Free energy of a spin-1/2 Heisenberg cluster on a ring of 11

Quantum spins a, b, c, d, e, f, g, h, i, j, k of size 1/2 have H = ΣJ S·S′ = a·b + b·c + c·d + d·e + e·f + f·g + g·h + h·i + i·j + j·k + 3 a·k. With ħ and Boltzmann's constant 1, bound F = −T ln Z at T = 1.

Bounds are rounded outwards (lower ones down, upper ones up), and the gaps between them come from the printed numbers.

There are 2¹¹ = 2048 states. With X = S(S + 1) = 3/4, the means mₙ of Hⁿ over them are m₁ = 0, m₂ = ΣJ²XX′/3 = (10×(3/4)² + 9×(3/4)²)/3 = 57/16 and, with no triangles, m₃ = −ΣJ³XX′/6 = −(10×(3/4)² + 27×(3/4)²)/6 = −111/32. Exact integer traces give the next ones as 8553/256, −21345/256, 2085681/4096, −15985977/8192.

Adding angular momenta, b·(a + c) ≥ −1, 3 a·k ≥ −9/4, d·(c + e) ≥ −1, f·(e + g) ≥ −1, h·(g + i) ≥ −1 and j·(i + k) ≥ −1, so H ≥ −29/4. Parallel spins give the ceiling 13/4.

Z/2048 is the mean over the spectrum of φ(x) = exp(−x), whose derivatives alternate in sign. A Gauss, Radau or Lobatto rule replaces the spectrum by a few weighted nodes with the same first K moments. It fixes none, one or both of those two ends as nodes, and the others are the roots of an orthogonal polynomial. By Hermite's remainder it overestimates Z if it has a node at −29/4, and otherwise underestimates it.
K = 2: Radau gives (57/898) φ(−29/4) + (841/898) φ(57/116) ≈ 89.38 + 0.57, so F ≥ −12.124.
   Radau gives (169/226) φ(−57/52) + (57/226) φ(13/4) ≈ 2.238 + 0.010, so F ≤ −8.434.
K = 3: Lobatto gives 0.025694 φ(−29/4) + 0.7865 φ(−69/128) + (255/1358) φ(13/4) ≈ 36.180 + 1.348 + 0.007, so F ≥ −11.250.
   Gauss, from the roots of 304x² + 296x − 1083, gives 0.37512 φ(−2.4361) + 0.6249 φ(1.462) ≈ 4.287 + 0.145, so F ≤ −9.113.
K = 4: Radau, from the roots of 34000x² + 4496x − 107067, gives 0.00853313 φ(−29/4) + 0.45986 φ(−1.8419) + 0.5316 φ(1.710) ≈ 12.016 + 2.901 + 0.096, so F ≥ −10.334.
   Radau, from the roots of 8240x² + 20848x − 15297, gives 0.23177 φ(−3.1243) + 0.6674 φ(0.5942) + 0.1008 φ(13/4) ≈ 5.271 + 0.368 + 0.004, so F ≤ −9.355.
K = 5: Lobatto, from the roots of 237040x² + 393520x − 551211, gives 0.0039268 φ(−29/4) + 0.3056 φ(−2.566) + 0.61078 φ(0.9061) + 0.079743 φ(13/4) ≈ 5.529 + 3.977 + 0.247 + 0.003, so F ≥ −9.903.
   Gauss, from the roots of 12496x³ + 27736x² − 90185x − 55464, gives 0.123616 φ(−3.80856) + 0.5223 φ(−0.5459) + 0.3541 φ(2.135) ≈ 5.57329 + 0.90157 + 0.04187, so F ≤ −9.498.
K = 6: Radau, from the roots of x³ + 1.12044x² − 7.36246x − 0.977270, gives 0.0016846 φ(−29/4) + 0.17998 φ(−3.2765) + 0.5251 φ(−0.1304) + 0.2932 φ(2.286) ≈ 2.372 + 4.766 + 0.598 + 0.030, so F ≥ −9.675.
   Radau, from the roots of x³ + 4.150x² − 2.333x − 8.022, gives 0.0742921 φ(−4.25523) + 0.4005 φ(−1.321) + 0.4726 φ(1.427) + 0.05265 φ(13/4) ≈ 5.236 + 1.501 + 0.113 + 0.002, so F ≤ −9.549.

Twenty traces took 3 s. Gaps are relative to −T ln 2048 − F, which is 1.96 at the last row's midpoint, and some odd K are skipped.
K | F ≥ | F ≤ | gap
6 | −9.675 | −9.549 | 6.4%
7 | −9.610 | −9.571 | 2.0%
8 | −9.5871 | −9.5776 | 0.48%
9 | −9.5821 | −9.5797 | 0.12%
10 | −9.58072 | −9.58023 | 0.025%
12 | −9.580393 | −9.580374 | 0.00097%
14 | −9.58038012 | −9.58037965 | 2.4×10⁻⁵%
For the lower bound at K = 6, the bond-by-bond floor −39/4 gives −9.885, and the floor −6.09 from a certified diagonalization gives −9.623.

The susceptibility has χT = tr M²e^(−H/T)/Z, with M = ΣSᶻ. The same rules bound that trace, on the spectrum weighted by M², and it is divided by the opposite bound on Z. The mean of M² over all states is ΣX/3 = 11/4, that of M²H is (2/9)ΣJXX′ = 13/8, and higher powers of H give 611/64, 389/64, 72483/1024, −12317/2048. With K = 12:
T | F ≥ | F ≤ | χT ≥ | χT ≤
4 | −30.976 | −30.975 | 2.341 | 2.342
2 | −16.241 | −16.240 | 1.954 | 1.955
1 | −9.581 | −9.580 | 1.356 | 1.357
1/2 | −7.079 | −7.069 | 0.71 | 0.75
1/4 | −6.66 | −6.30 | 0.07 | 2.39